Lehmann's bounds on four ¹A₁ levels of BH₃⁶⁺ (triangle with a long tail, R = 1.25 bohr)

Two electrons move in the continuum around fixed nuclei: H(1), H(2) and H(3) form an equilateral triangle of side R, and B is a distance 2R beyond H(3), on the line from the triangle's centre, where R = 1.25. In atomic units Ĥ = h₁ + h₂ + 1/r₁₂, with h = −∇²/2 − 1/r_H(1) − 1/r_H(2) − 1/r_H(3) − 5/r_B. Energies omit the nuclear repulsion, 3·1/1.25 + 5/2.5 + 2·5/3.637 ≈ 7.150. The point group is C2v, with H(1) at (0, 0.63, −2.37), H(2) at (0, −0.63, −2.37), H(3) at (0, 0, −1.29) and B at (0, 0, 1.21). In the sector ¹A₁ (totally symmetric), the levels are E₀ ≤ E₁ ≤ …, with each multiplet counted once. Enclose the lowest few together.

Energy bounds are rounded outwards (lower ones and ρ down, upper ones up), and certified gaps are rounded up. Heights above E₀ and their percentages come from the printed bounds.

The states of h below −1.91 are counted by the eigenvalues above 1 of its Birman–Schwinger kernel. Expanding that in 1540 Sturmians, with a bound on the rest, shows that eigenvalue number 19 is at most 0.957, so there are only 18: 9×a₁ + 4×b₂ + 4×b₁ + a₂. Gaussian orbitals |i⟩ approximate those, and 8×a₁ + 3×b₂ + 3×b₁ + a₂ more allow for correlation. Bounds on their residuals prove h ≥ Σ eᵢ|i⟩⟨i| − 1.91(1 − P), where P projects on all 33. These are the main ones used below, with their radius about the centre of charge, their mean inverse distance from each kind of centre (which shows where they sit) and their e:

orbital | √⟨r²⟩ | ⟨1/r_H(1)⟩ | ⟨1/r_H(3)⟩ | ⟨1/r_B⟩ | e
1a₁ | 1.25 | 0.28 | 0.40 | 5.00 | −13.451
2a₁ | 1.18 | 0.40 | 0.68 | 1.07 | −4.363
3a₁ | 2.0 | 0.24 | 0.32 | 1.27 | −3.919
4a₁ | 2.0 | 0.93 | 1.18 | 0.50 | −3.823
5a₁ | 2.2 | 0.81 | 0.84 | 0.52 | −2.781
6a₁ | 2.4 | 0.33 | 0.45 | 0.53 | −2.315
7a₁ | 2.3 | 0.28 | 0.37 | 0.57 | −2.265

Without repulsion a configuration has its bare energy, the sum of its e. A state with an electron outside P is only known to lie above −13.451 − 1.91 = −15.361, a ceiling on every bound from these orbitals. Bazley's projection restores part of the repulsion: by Cauchy–Schwarz, 1/r₁₂ is at least the operator that is (Q r₁₂ Q)⁻¹ on a set Q of configurations and 0 elsewhere, so that replacement lowers every level.

Alone in Q, a configuration is lifted by 1/⟨r₁₂⟩, which is less than its true ⟨1/r₁₂⟩, while the others stay at their bare energies. The lowest few are:

sector | configuration | bare | ⟨r₁₂⟩ | bare + 1/⟨r₁₂⟩ | ⟨1/r₁₂⟩
¹A₁ | (1a₁)² | −13.451 − 13.451 = −26.902 | 0.4375 | −24.62 | 3.13
¹A₁ | 1a₁ 2a₁ | −13.451 − 4.363 = −17.814 | 1.364 | −17.08 | 1.06
¹A₁ | 1a₁ 3a₁ | −13.451 − 3.919 = −17.370 | 1.120 | −16.48 | 1.24
¹A₁ | 1a₁ 4a₁ | −13.451 − 3.823 = −17.274 | 2.804 | −16.92 | 0.501
¹A₁ | 1a₁ 5a₁ | −13.451 − 2.781 = −16.232 | 2.852 | −15.88 | 0.515
¹A₁ | 1a₁ 6a₁ | −13.451 − 2.315 = −15.766 | 2.493 | −15.36 | 0.520
¹A₁ | 1a₁ 7a₁ | −13.451 − 2.265 = −15.716 | 2.065 | −15.23 | 0.570

That projection supplies a ρ ≤ Eₙ. Take the lowest n Ritz functions ψ of K correlated Gaussians, with upper bounds λ and residuals r = (Ĥ − λ)ψ. If their matrix of (Ĥ − x)(Ĥ − ρ) has k negative eigenvalues, then at least k levels lie between x and ρ, so Eₙ₋ₖ > x. That is Lehmann's bound. Even with half its kinetic energy, h is certified to stay above −30. So with T the electrons' kinetic energy and any s > 0, Ĥ + c ≥ (T + s)/2 for c = 60 + s/2. Dividing the product by Ĥ + c gives a weighted bound, in which (ρ + c)μ takes the place of ‖r‖² when x is near λ, for a certified μ ≥ 2⟨r|(T + s)⁻¹|r⟩. For comparison, "one by one" estimates the gap from applying that to single functions from the top down, each taking as its ρ the better of the result for the level above and Bazley's bound on it.

¹A₁ has 17·18/2 (a₁⊗a₁) + 7·8/2 (b₂⊗b₂) + 7·8/2 (b₁⊗b₁) + 2·3/2 (a₂⊗a₂) = 212 configurations. With Q made from the lowest orbitals:

orbitals | size of Q | E₀ ≥ | E₁ ≥ | E₂ ≥ | E₃ ≥ | E₄ ≥
1 | 1 | −24.617 | −17.814 | −17.370 | −17.274 | −16.232
2 | 3 | −24.596 | −17.370 | −17.274 | −17.071 | −16.232
3 | 4 | −24.594 | −17.370 | −17.274 | −17.070 | −16.232
4 | 5 | −24.592 | −17.370 | −17.274 | −17.069 | −16.232
6 | 12 | −24.548 | −17.120 | −16.752 | −16.436 | −16.232
9 | 21 | −24.542 | −17.119 | −16.720 | −16.433 | −15.813
13 | 38 | −24.535 | −17.114 | −16.711 | −16.431 | −15.813
18 | 66 | −24.525 | −17.114 | −16.710 | −16.398 | −15.804
25 | 124 | −24.451 | −17.106 | −16.672 | −16.348 | −15.763
33 | 212 | −24.130 | −17.095 | −16.622 | −16.277 | −15.737

Take n = 4, ρ = −15.737, s = 20 and c = 70. In brackets is each Ritz value's gap to its weighted lower bound, with both rounded outwards:

K | λ₀ | λ₁ | λ₂ | λ₃ | seconds
8 | −23.454 (no bound) | −16.635 (no bound) | −16.088 (no bound) | −15.709 (no bound) | 0.2
16 | −23.886 (15.264) | −16.950 (10.716) | −16.461 (8.195) | −16.082 (5.801) | 0.5
32 | −23.921 (0.178) | −17.059 (2.794) | −16.568 (2.541) | −16.224 (2.314) | 1.2
64 | −23.930 (0.020) | −17.084 (0.348) | −16.595 (0.450) | −16.245 (0.379) | 4.3
128 | −23.9317 (0.0018) | −17.0879 (0.0206) | −16.598 (0.035) | −16.247 (0.042) | 13
256 | −23.93183 (0.00031) | −17.0881 (0.0028) | −16.5992 (0.0046) | −16.2478 (0.0064) | 49

At K = 256, the certified gaps compare with the estimates from the matrix's diagonal alone:

level | ‖r‖²/(ρ − λ) | unweighted gap | μ(ρ + c)/(ρ − λ) | weighted gap | one by one
E₀ | 6.46/8.19483 ≈ 0.79 | 1.7 | 4.53×10⁻⁵·54.263/8.19483 ≈ 0.00030 | 0.00031 | 0.00035
E₁ | 4.67/1.3511 ≈ 3.5 | 7.6 | 6.62×10⁻⁵·54.263/1.3511 ≈ 0.0027 | 0.0028 | 0.0074
E₂ | 4.78/0.8622 ≈ 5.5 | 5.6 | 7.27×10⁻⁵·54.263/0.8622 ≈ 0.0046 | 0.0046 | 0.011
E₃ | 4.70/0.5108 ≈ 9.2 | 4.3 | 5.97×10⁻⁵·54.263/0.5108 ≈ 0.0063 | 0.0064 | 0.0063

Unweighted, λ − ‖r‖²/(ρ − λ) is lower for the top function (about −25.45) than for the first (−24.72), and counting down from ρ gives the lowest bound to E₀.

level | leading configurations (uncertified) | best enclosure | height above E₀
E₀ | (1a₁)² 98% | [−23.93214, −23.93183] | —
E₁ | 1a₁ 2a₁ 51%, 1a₁ 4a₁ 47% | [−17.0909, −17.0881] | [6.84093, 6.84404] (±0.023%)
E₂ | 1a₁ 4a₁ 47%, 1a₁ 2a₁ 41% | [−16.6038, −16.5992] | [7.32803, 7.33294] (±0.033%)
E₃ | 1a₁ 3a₁ 92% | [−16.2542, −16.2478] | [7.67763, 7.68434] (±0.044%)